A particle in a polyiamond of 46 triangles

·· ·· ·· ·· ·· ▲A ▼B ▲C ·· ▲D ·· ··
·· ▼E ▲F ▼G ▲H ▼I ▲J ▼K ▲L ▼M ▲N ▼O
·· ·· ▼P ▲Q ▼R ▲S ▼T ▲U ▼V ▲W ▼X ▲Y
·· ▼Z ▲a ▼b ▲c ▼d ▲e ▼f ▲g ▼h ·· ··
▼i ▲j ▼k ▲l ▼m ▲n ▼o ▲p ▼q ·· ·· ··
▲r ▼s ·· ·· ·· ▼t ·· ·· ·· ·· ·· ··

These equilateral triangles of side 1 are joined along their common edges. Bound the lowest eigenvalue λ₁ of the continuum −∇² with hard walls. Is the uncorrected Crouzeix–Raviart level a lower bound?

Bounds are rounded outwards (lower ones down, upper ones up), and the tabulated levels μ are rounded down. Gaps and percentages come from the printed numbers.

The area is 23√3/2, so Faber–Krahn gives λ₁ ≥ 0.9121. Along the three lattice directions, chord lengths ℓ are at most (6, 5, 5) in Q and b; (6, 6, 4) in H and I; (5, 5, 5) in c, m and n. Each chord costs at least π²/ℓ², |∇ψ|² is 2/3 of the three squared derivatives' sum, and no triangle, listed or not, has a smaller Σ1/ℓ² than the first, so λ₁ ≥ (2π²/3)(1/36 + 1/25 + 1/25) ≥ 0.7091.

Crouzeix–Raviart functions are linear on each triangle and match only at edge midpoints. Their lowest level μ obeys μu = 16u − 4s, where s sums u over the other edges of an edge's two triangles. By Collatz–Wielandt, the largest s/u for any positive u on the 56 inner edges bounds μ from below:

edge | u | s | s/u ≤
AB | 13 | 35 + 13 = 48 | 3.693
AI | 35 | 13 + 54 + 63 = 130 | 3.715
BC | 13 | 13 + 35 = 48 | 3.693
CK | 35 | 13 + 63 + 55 = 131 | 3.743
DM | 20 | 45 + 29 = 74 | 3.700
EF | 10 | 18 + 18 = 36 | 3.600
FG | 18 | 10 + 18 + 37 = 65 | 3.612
FP | 18 | 10 + 18 + 39 = 67 | 3.723
GH | 37 | 18 + 54 + 66 = 138 | 3.730
HI | 54 | 35 + 37 + 66 + 63 = 201 | 3.723
HR | 66 | 37 + 54 + 67 + 86 = 244 | 3.697
IJ | 63 | 35 + 54 + 63 + 83 = 235 | 3.731
JK | 63 | 35 + 63 + 83 + 55 = 236 | 3.747
JT | 83 | 63 + 63 + 94 + 90 = 310 | 3.735
KL | 55 | 35 + 63 + 45 + 63 = 206 | 3.746
LM | 45 | 20 + 55 + 63 + 29 = 167 | 3.712
LV | 63 | 55 + 45 + 78 + 57 = 235 | 3.731
MN | 29 | 20 + 45 + 15 + 26 = 106 | 3.656
NO | 15 | 29 + 26 = 55 | 3.667
NX | 26 | 29 + 15 + 36 + 17 = 97 | 3.731
PQ | 39 | 18 + 67 + 59 = 144 | 3.693
QR | 67 | 66 + 39 + 59 + 86 = 250 | 3.732
Qb | 59 | 39 + 67 + 47 + 67 = 220 | 3.729
RS | 86 | 66 + 67 + 94 + 93 = 320 | 3.721
ST | 94 | 83 + 86 + 93 + 90 = 352 | 3.745
Sd | 93 | 86 + 94 + 82 + 85 = 347 | 3.732
TU | 90 | 83 + 94 + 78 + 82 = 337 | 3.745
UV | 78 | 63 + 90 + 82 + 57 = 292 | 3.744
Uf | 82 | 90 + 78 + 78 + 60 = 306 | 3.732
VW | 57 | 63 + 78 + 36 + 34 = 211 | 3.702
WX | 36 | 26 + 57 + 34 + 17 = 134 | 3.723
Wh | 34 | 57 + 36 + 34 = 127 | 3.736
XY | 17 | 26 + 36 = 62 | 3.648
Za | 21 | 47 + 29 = 76 | 3.620
ab | 47 | 59 + 21 + 29 + 67 = 176 | 3.745
ak | 29 | 21 + 47 + 18 + 22 = 108 | 3.725
bc | 67 | 59 + 47 + 82 + 61 = 249 | 3.717
cd | 82 | 93 + 67 + 61 + 85 = 306 | 3.732
cm | 61 | 67 + 82 + 34 + 44 = 227 | 3.722
de | 85 | 93 + 82 + 78 + 65 = 318 | 3.742
ef | 78 | 82 + 85 + 65 + 60 = 292 | 3.744
eo | 65 | 85 + 78 + 45 + 35 = 243 | 3.739
fg | 60 | 82 + 78 + 34 + 30 = 224 | 3.734
gh | 34 | 34 + 60 + 30 = 124 | 3.648
gq | 30 | 60 + 34 + 18 = 112 | 3.734
ij | 7 | 18 + 8 = 26 | 3.715
jk | 18 | 29 + 7 + 8 + 22 = 66 | 3.667
js | 8 | 7 + 18 + 3 = 28 | 3.500
kl | 22 | 29 + 18 + 34 = 81 | 3.682
lm | 34 | 61 + 22 + 44 = 127 | 3.736
mn | 44 | 61 + 34 + 45 + 24 = 164 | 3.728
no | 45 | 65 + 44 + 24 + 35 = 168 | 3.734
nt | 24 | 44 + 45 = 89 | 3.709
op | 35 | 65 + 45 + 18 = 128 | 3.658
pq | 18 | 30 + 35 = 65 | 3.612
rs | 3 | 8 | 2.667

So μ ≥ 16 − 4×236/63 = 64/63, from JK. Liu's bound 1/λ₁ ≤ 1/μ + (0.1893h)² allows for what such functions miss on triangles of side h. With h = 1 it gives λ₁ ≥ 0.9801. From above, take a continuous piecewise linear ψ with these values on the lattice with h = 1/2, where dots lie on the wall:

                         ·   ·   ·       ·
                       ·   3   3   ·   ·   ·
     ·   ·   ·   ·   ·   6   7   6   ·   2   ·   ·   ·
       ·   1   3   6   9  12  12   9   6   3   1   ·
         ·   3   8  12  15  16  15  11   7   3   ·
           ·   6  12  17  19  18  15  10   5   2   ·
     ·   ·   ·   9  15  18  19  17  12   6   ·   ·   ·
       ·   2   6  11  15  17  16  12   7   ·
 ·   ·   ·   3   7  11  13  13  10   6   ·
   ·   0   1   3   5   7   7   6   4   ·
     ·   0   ·   ·   ·   3   ·   ·   ·
   ·   0   ·           ·   ·
 ·   ·   ·               ·

With Σψ² = 6726 and Σψψ′ = 18575 over neighbouring pairs, λ₁ ≤ 32(20178 − 18575)/(20178 + 18575) ≤ 1.324. On finer meshes, the same two methods give:

h | edges | μ | lower | upper | gap/upper | time
1/2 | 250 | 1.180 | 1.167 | 1.312 | 11% | 20 ms
1/4 | 1052 | 1.2152 | 1.2119 | 1.2632 | 4.1% | 30 ms
1/8 | 4312 | 1.2285 | 1.2276 | 1.2468 | 1.5% | 80 ms
1/16 | 17456 | 1.233663 | 1.23345 | 1.24083 | 0.59% | 1.1 s (also bounding λ₂ to λ₅)

Given λ₂ ≥ 2.73 from the last mesh, Lehmann–Goerisch with 4425 quartic functions narrows this to 1.237102 ≤ λ₁ ≤ 1.237132.

At h = 1, μ ≈ 1.087. With λ₁ ≈ 1.23712, and from h = 1 to 1/16, μ/λ₁ − 1 is −12%, −4.6%, −1.8%, −0.70% and −0.28%. So μ isn't seen to exceed λ₁ on these meshes, though only Liu's term guarantees a bound. That term accounts for 19% of the slack at h = 1/2 and 5.8% at 1/16.